Certified bond orders and charges of a C₁₂H₁₂ hydrocarbon with one heptagon in the extended Hubbard model

The molecule is C₁₂H₁₂, with the SMILES C=CC(C=C)=C1C=CC=CC=C1. Its 12 carbons, numbered in that order, have one π orbital each, and the 12 bonds are 1–2–3–4–5, 6–7–…–12, 3–6 and 6–12. The Hamiltonian is H = −t Σ hᵢⱼ + U Σ nᵢ↑nᵢ↓ + V Σ (nᵢ − 1)(nⱼ − 1), where hᵢⱼ = Σσ (c†ᵢσ cⱼσ + h.c.) hops along a bond. Here t = 1, U = 3 and V = 1 on the bonds, so energies are in units of t.

Consider the lowest state of this finite lattice model with 12 π electrons and total spin S = Sᶻ = 0, or the equal mixture if there are several. We bound its expectation values of 12 local operators X, such as h₁₂, n₃, n₇↑n₇↓ and S₁·S₂. A bond's order is ⟨hᵢⱼ⟩/2.

Bounds are rounded outwards (lower ones down, upper ones up, after a tiny safety margin that can shift even round values). Ratios and percentages come from the printed numbers.

The Hückel levels are −2.226, −1.774, −1.247, −1.187, −1, −0.111, 0.445, 0.570, 1, 1.542, 1.802 and 2.185, so 12 free electrons close a shell below a gap of 0.556. Atom by atom, the frontier orbitals are (0.49, 0.05, −0.48, 0.05, 0.49, −0.16, 0.23, 0.19, −0.21, −0.21, 0.19, 0.23) at −0.111 and (0, 0, 0, 0, 0, 0, 0.52, −0.23, −0.42, 0.42, 0.23, −0.52) at 0.445. A Lanczos vector of spin 0 over 853,776 determinants shows that the lowest singlet has ⟨H⟩ ≤ −9.7375, against −8.6598 for the best determinant found, a correlation energy of 1.0777. So that singlet's ⟨X⟩ lies between the least and greatest values over all moments that obey its ceiling on ⟨H⟩, make ⟨A†B⟩ a positive semidefinite matrix, and have ⟨A†Z⟩ = 0 for Z = Σnᵢ − 12 and the total Sᶻ and S⁺. They are also invariant under spin rotations and the four permutations of the atoms that preserve H. A and B run over 1, cᵢσ, nᵢ, nᵢ↑nᵢ↓, cᵢ↑cᵢ↓ and the spins Sᵢ and the families below, together with adjoints, spin-rotated images and i ↔ j.

level | added | moments | ⟨H⟩ ≥ | room under the ceiling | room/correlation energy | seconds for all X
1 | nᵢ↓cᵢ↑ on the 12 atoms | 304 | −12.3270 | 2.5895 | 240% | 4.4
2 | c†ᵢσ cⱼσ′ and cᵢσ cⱼσ′ on the 12 bonds | 647 | −10.7128 | 0.9753 | 90% | 18
3 | Sᶻᵢcⱼ↑ + S⁻ᵢcⱼ↓ on the 12 bonds; nᵢcⱼ↑ on the 12 bonds; c†ⱼ↓cᵢ↑cᵢ↓ on the 12 bonds | 1922 | −10.1557 | 0.4182 | 39% | 200
4 | stationarity conditions, ⟨[H, A†B]⟩ = 0, true of any eigenstate, for A and B of the form cᵢ↑ or nᵢ↓cᵢ↑ | 1988 | −10.1392 | 0.4017 | 37% | 230

Each end of each interval on ⟨X⟩ has its own verified certificate.

X | free electrons | level 1 | level 2 | level 3 | level 4 | symmetry-averaged trial state
h₁₂ | 1.714 | [−0.19, 2.01] | [0.55, 1.98] | [0.912, 1.905] | [1.076, 1.756] | 1.626
h₂₃ | 0.956 | [−0.57, 1.42] | [0.08, 1.41] | [0.318, 1.309] | [0.433, 1.231] | 0.790
h₃₆ | 1.108 | [−1.27, 2.01] | [−0.32, 1.85] | [0.186, 1.689] | [0.278, 1.551] | 1.256
h₆₇ | 1.028 | [−0.56, 1.42] | [0.26, 1.40] | [0.415, 1.314] | [0.511, 1.254] | 0.808
h₇₈ | 1.447 | [−0.49, 2.01] | [0.42, 1.88] | [0.661, 1.766] | [0.759, 1.662] | 1.489
h₁₂ − h₂₃ | 0.758 | [−1.52, 2.44] | [−0.69, 1.80] | [−0.280, 1.509] | [−0.078, 1.307] | 0.836
n₃ | 1.186 | [0.08, 1.95] | [0.35, 1.68] | [0.599, 1.463] | [0.781, 1.286] | 1.044
n₇ | 0.911 | [0.21, 1.78] | [0.50, 1.49] | [0.670, 1.301] | [0.821, 1.169] | 0.961
n₃↑n₃↓ | 0.351 | [−0.01, 0.96] | [−0.01, 0.72] | [0.013, 0.515] | [0.064, 0.401] | 0.210
n₇↑n₇↓ | 0.208 | [−0.01, 0.81] | [0.00, 0.53] | [0.025, 0.374] | [0.076, 0.296] | 0.151
S₁·S₂ | −0.275 | [−0.74, 0.74] | [−0.66, −0.02] | [−0.593, −0.179] | [−0.508, −0.220] | −0.444
S₆·S₇ | −0.099 | [−0.74, 0.74] | [−0.53, 0.16] | [−0.379, 0.059] | [−0.335, 0.048] | −0.102

No level proves that bond 1–2 has a higher order than 2–3, that the interaction lowers ⟨n₇↑n₇↓⟩, that the interaction lowers ⟨S₁·S₂⟩, that atom 3 has a negative π charge or that atom 7 has a positive π charge, as in the trial state. Subtracting level 4's intervals of h₁₂ and h₂₃ would give [−0.155, 1.323], 1.07 times as wide as bounding the difference itself. Stationarity narrows the intervals by 13% for S₆·S₇ up to 45% for n₇.

A worse trial state raises the ceiling. At level 3 the interval for h₂₃ then grows like this:

ceiling raised by | room | interval | width/√room
0 | 0.4182 | [0.318, 1.309] | 1.5
0.4 | 0.8182 | [0.068, 1.384] | 1.5
1 | 1.4182 | [−0.212, 1.415] | 1.4
6 | 6.4182 | [−1.389, 1.415] | 1.1

From the first row to the third, the width goes as the room to the power 0.41.